Boundary terms in a cluster bound for the spinless model with two repulsions on the two-leg ladder at n = 1/6

Spinless fermions move on an infinite one-dimensional lattice with sites A and B in each cell. Each cell's bonds, with the far end's cell offset in brackets, are of three types:
  α (legs): A–A(1), B–B(1), with t = 1, V = 6
  β (rungs): A–B, with t = 1.5, V = 6
  γ (farther pairs): A–B(1), B–A(1), with t = 0, V = 1.5
Each site has five bonds.

  H = Σ_bonds [−t T_ij + V n_i n_j],

with T_ij = c†_i c_j + h.c. and n_i = c†_i c_i. There are n = 1/6 fermions per site, or 1/3 per cell, and e is the ground-state energy per site.

Take the cluster A0 B0 A1 B1 A2 B2 A3, with sites numbered 1 to 7 in that order. Sites are named by position, so B1 is site B of cell 1. Which equalities between the means of equivalent operators raise its lower bound on e most, starting from equal weights?

Bounds are rounded outwards (lower ones down, upper ones up). Gaps and percentages come from the printed numbers.

Averaging a ground state over the lattice's symmetries keeps its energy and gives equivalent terms equal means. All sites are equivalent. So if a cluster operator h has the same total coefficient, for each type of term, as one cell of H − μ Σ n_i, then 2e − (1/3)μ = ⟨h⟩, which is at least the lowest level λ of h over all sectors of particle number. Each bound has its own best μ, and a cluster's means refer to a mixture of the lowest states of h with the right density. The cluster has the bonds α 13 24 35 46 57, β 12 34 56, γ 14 23 36 45 67. Equal weights give
  h = −0.4(T_13 + T_24 + T_35 + T_46 + T_57) − 0.5(T_12 + T_34 + T_56) + 2.4(n_1 n_3 + n_2 n_4 + n_3 n_5 + n_4 n_6 + n_5 n_7) + 2(n_1 n_2 + n_3 n_4 + n_5 n_6) + 0.6(n_1 n_4 + n_2 n_3 + n_3 n_6 + n_4 n_5 + n_6 n_7) − μ[(2/7)(n_1 + n_2 + n_3 + n_4 + n_5 + n_6 + n_7)],
and e ≥ −0.5678 at μ ≈ −1.02. The largest sector has 35 states. Some of the means that should agree are (uncertified)
  T_13 0.319, T_24 0.325, T_35 0.360, T_46 0.311, T_57 0.211;
  T_12 0.319, T_34 0.423, T_56 0.346;
  n_1 0.157, n_2 0.162, n_3 0.215, n_4 0.210, n_5 0.207, n_6 0.148, n_7 0.067.

Upper bounds come from trial states. Uncorrelated sites, filled at random, have energy 7/24. A Hartree–Fock state in a tripled cell (densities that differ by up to 0.17 on equivalent sites) gives e ≤ −0.4723. Matrix-product states of bond dimension 16 and 40 give e ≤ −0.4927 and −0.4928. A gap is the distance from a lower bound to −0.4928, relative to the energy 7/24 + 0.4928 ≈ 0.7845 gained over the uncorrelated sites.

If operators F and G are equivalent in the lattice, a multiple of F − G may be added to h, and the best one forces ⟨F⟩ = ⟨G⟩. For the five types of operator whose means disagree most, among simple ones on up to three orbitals, imposing just the most violated relation gives
  T_45 − T_67, with mean 0.177: e ≥ −0.5556;
  T_35 − T_57, with mean 0.149: e ≥ −0.5594;
  n_3 − n_7, with mean 0.148: e ≥ −0.5551;
  T_34 − T_12, with mean 0.104: e ≥ −0.5657;
  T_25 − T_47, with mean 0.081: e ≥ −0.5656.
Each step below makes such trials and keeps the best, reoptimizing all coefficients. An arrow is a translation, and ~ another symmetry.
step | F | G | their sites | ⟨F⟩, ⟨G⟩ before | both after | lower bound | its rise as a share of the starting gap
1 | n_3 | n_7 | A1 → A3 | 0.215, 0.067 | 0.145 | −0.5551 | 17%
2 | T_45 | T_67 | B1 A2 → B2 A3 | 0.363, 0.240 | 0.306 | −0.5501 | 6.7%
3 | T_57 | T_13 | A2 A3 → A0 A1 | 0.334, 0.270 | 0.301 | −0.5490 | 1.5%
4 | T_14 | T_67 | A0 B1 ~ B2 A3 | 0.333, 0.289 | 0.306 | −0.5476 | 1.9%
5 | T_26 | T_37 | B0 B2 ~ A1 A3 | 0.245, 0.201 | 0.221 | −0.5470 | 0.8%
6 | T_56 | T_12 | A2 B2 → A0 B0 | 0.346, 0.312 | 0.332 | −0.5466 | 0.5%
7 | n_6 T_13 | n_7 T_46 | B2 A0 A1 ~ A3 B1 B2 | 0.014, 0.005 | 0.010 | −0.5461 | 0.7%
8 | n_7 | n_6 | A3 ~ B2 | 0.172, 0.161 | 0.166 | −0.5459 | 0.3%
9 | n_6 T_12 | n_7 T_34 | B2 A0 B0 ~ A3 A1 B1 | 0.035, 0.026 | 0.030 | −0.5453 | 0.8%

At step 4 the largest mismatch, 0.053 between T_24 and T_35, would have gained 0.0006, against 0.0014 for the one kept. Steps 2, 4, 5, 7 and 9 bring in operators that h did not contain. Rounded to three decimals, the final certificate, at μ = −1.662, adds to h
  0.452(n_3 − n_7) − 0.071(T_45 − T_67) + 0.175(T_57 − T_13) + 0.298(T_14 − T_67) + 0.152(T_26 − T_37) + 0.187(T_56 − T_12) + 0.323(n_6 T_13 − n_7 T_46) + 0.243(n_7 − n_6) + 0.276(n_6 T_12 − n_7 T_34).
With 0, 1, 2, … fermions the lowest levels are about 0.00, −0.536, −0.537, 0.38, 3.11, 7.80, 14.65, 24.32. The proved minimum gives e ≥ [−0.5371 − 1.662 × 1/3]/2 ≥ −0.5456. A separate certificate, not shown, has less rounded coefficients, and its own minimum over all particle numbers gives −0.5453.

Optimizing the weights of H's terms imposes 22 relations and gives −0.5461. Whole families add to that:
family | more relations | lower bound | share of that gap closed
+ n_i n_j | 4 | −0.5442 | 3.6%
+ T_ij | 8 | −0.5446 | 2.8%
+ the families on up to two orbitals together | 12 | −0.5425 | 6.8%
+ the families on up to three orbitals together | 114 | −0.5419 | 7.9%
The single families' largest mismatches at the optimized weights are n_2 n_5 0.018 against n_4 n_7 0.016; T_16 0.241 against T_47 0.225.
The family n_k n_i n_j, with 25 relations, gains next to nothing alone and has no row. The last row includes 77 relations from families that were not tried alone. The last row took 0.3 s from a warm start, and the nine chosen relations reach 87% of its gain over their starting point.

The gap 0.0491 of the best bound splits among the terms of H by the difference of their uncertified means:
term | coefficient per site | mean in the bound | in the best trial state | part of the gap
T_ij on α bonds | −1 | 0.3005 | 0.2597 | 0.041
n_i n_j on α bonds | 6 | 0.0010 | 0.0017 | 0.004
T_ij on β bonds | −0.75 | 0.3325 | 0.3317 | 0.001
n_i n_j on β bonds | 3 | 0.0000 | 0.0000 | 0.000
n_i n_j on γ bonds | 1.5 | 0.0015 | 0.0037 | 0.003

Result: −0.5419 ≤ e ≤ −0.4928, a gap of 6.3%. The lower bound comes from adding the families on up to three orbitals together, by a separate certificate that is not shown. The best mean-field energy found, −0.4723, is too high by 0.0205 to 0.0696.